Gap of a valence-bond solid of spin 2

An infinite chain repeats the sites A, B, of spins 2, 2. H = Σhᵢ has P(3) + P(4) on AB and 3P(3) + 3P(4) on BA, where P(J) projects two neighbours on total spin J. Bound the bulk gap Δ.

All bounds are rounded outwards (lower ones down, upper ones up). The percentage width comes from the printed bounds, as does the percentage after “at least”, which is rounded down.

The ground state Ω has n = 2, 2 spin-½ singlets on AB, BA, which caps J at 2, 2, and is unique by the AKLT argument. With x = Sᵢ·Sᵢ₊₁:
AB: J = 0, 1, 2, 3, 4 has x = −6, −5, −3, 0, 4, so h = −(x + 6)(x + 5)(x + 3)(3x − 14)/1260
BA: J = 0, 1, 2, 3, 4 has x = −6, −5, −3, 0, 4, so h = −(x + 6)(x + 5)(x + 3)(3x − 14)/420

Upper bounds. The single mode ΣuᵢSᵢᶻΩ is orthogonal to Ω. Sᵢᶻ raises a bond's total spin J by at most 1, so the bond costs K|uᵢ − uᵢ₊₁|², with K the product of the top J's probability, the mean squared matrix element and the first penalty. Correlations are ⟨SᵢᶻSⱼᶻ⟩ = (Sᵢ+1)(Sⱼ+1)/3 times −n/(n+2) for each bond between.
bond | J: probability | squared element | K | −n/(n+2)
AB | 0: 1/5, 1: 9/20, 2: 7/20 | 2 → 3: 4/5 | 7/25 | −1/2
BA | 0: 1/5, 1: 9/20, 2: 7/20 | 2 → 3: 4/5 | 21/25 | −1/2
For uᵢ = (−1)ⁱ a cell has energy 112/25 and squared norm 16, so Δ ≤ 7/25. Optimizing a plane wave that alters Ω's matrix-product tensors on 1, 2, 3 sites (12, 56, 244 parameters, 0.2 s) gives Δ ≤ 0.204, 0.163, 0.159 at a phase per cell of 0. On 2 sites, waves with Sᶻ = 0, 1, 2 give 0.163, 0.163, 0.420.

On three sites the penalized spins of the two bonds overlap by 6j symbols. The lowest sectors of h₁ + h₂ with several states in which both bonds can be penalized:
sites | total spin | bond spins | overlaps | least nonzero level
ABA | 1 | 3 × 3 | [[1/5]] | 25E² − 100E + 72 = 0, E = (10 − 2√7)/5
ABA | 2 | 3,4 × 3,4 | [[1/2,3√7/70], [3√7/70,1/70]] | 30625E⁴ − 245000E³ + 648400E² − 633600E + 199584 = 0, E = 0.6482
ABA | 3 | 3,4 × 3,4 | [[7/10,√21/14], [√21/14,1/14]] | 1225E⁴ − 9800E³ + 24343E² − 18972E + 3240 = 0, E = 0.2353
ABA | 4 | 3,4 × 3,4 | [[1/2,√77/14], [√77/14,3/14]] | (E − 4)(49E² − 196E + 135) = 0, E = (14 − √61)/7
ABA | 5 | 3,4 × 3,4 | [[−1/2,√3/2], [√3/2,1/2]] | 4
BAB has the same least levels as ABA.
Over all sectors, listed or not, the nonzero levels are at least 0.2352 on ABA and BAB. As H² ≥ Σ(hᵢ + hᵢ₊₁)² − Σhᵢ², and h² is at most its largest weight times h, H² ≥ γH holds with γ, set by BA, equal to 0.2352 + 0.2352 − 3, which is not positive.

Lower bounds. Let εₘ be the least nonzero level of m consecutive terms with open ends. Terms more than 1 apart commute, so their products are ≥ 0, and ‖h‖ ≤ 3. Squaring the block and adding its translates, as Knabe did, then gives Δ ≥ (mεₘ − 3)/(m − 1), which no length below makes positive. More flexibly, a semidefinite program makes Σᵢⱼhᵢhⱼ/(m − |i − j|) − γΣhᵢ/m + Y⊗1 − 1⊗Y ≥ 0 on the block, where Y acts on the excited states of m − 1 terms, within each total spin. Over all translates Y cancels and only distant products are missing, so H² ≥ γH and Δ ≥ γ.
m | largest matrix | εₘ ≥ | its total spin and sites | unknowns in Y | γ | seconds
2 | 5 | 0.2352 | 3, ABA | 4 | fails (≈ −1.1) | 0.03
3 | 17 | 0.2050 | 2, BABA | 66 | fails (≈ −0.029) | 0.1
4 | 70 | 0.1976 | 3, ABABA | 1104 | 0.140 | 1
5 | 295 | 0.1923 | 2, BABABA | – | not run | 0.4

What mattered at m = 4. Each version of that inequality is limited by a worst block state (uncertified), whose products at distance 0, 1, … add up to about the best γ, in units of its energy. With Y = 0 it has 17, 33, 33, 17% of its energy on successive terms (averaged over degenerate states), whereas Y forces equal shares, on average over where the block starts.
version | % of its energy in the leading parts of h | products by distance | γ
Y = 0 | AB(3): 67, BA(3): 25, AB(4): 6, BA(4): 2 | 1.545, −1.921, 0.232, 0.005 | none
no products beyond distance 1 | AB(3): 60, BA(3): 25, AB(4): 11, BA(4): 4 | 1.571, −1.903 | none
full | AB(3): 71, BA(3): 22, AB(4): 5, BA(4): 2 | 1.475, −1.568, 0.228, 0.006 | 0.140

So 0.140 ≤ Δ ≤ 0.159, a width of 12% of the upper bound. The bound from the best explicit u above is too high by at least 76%.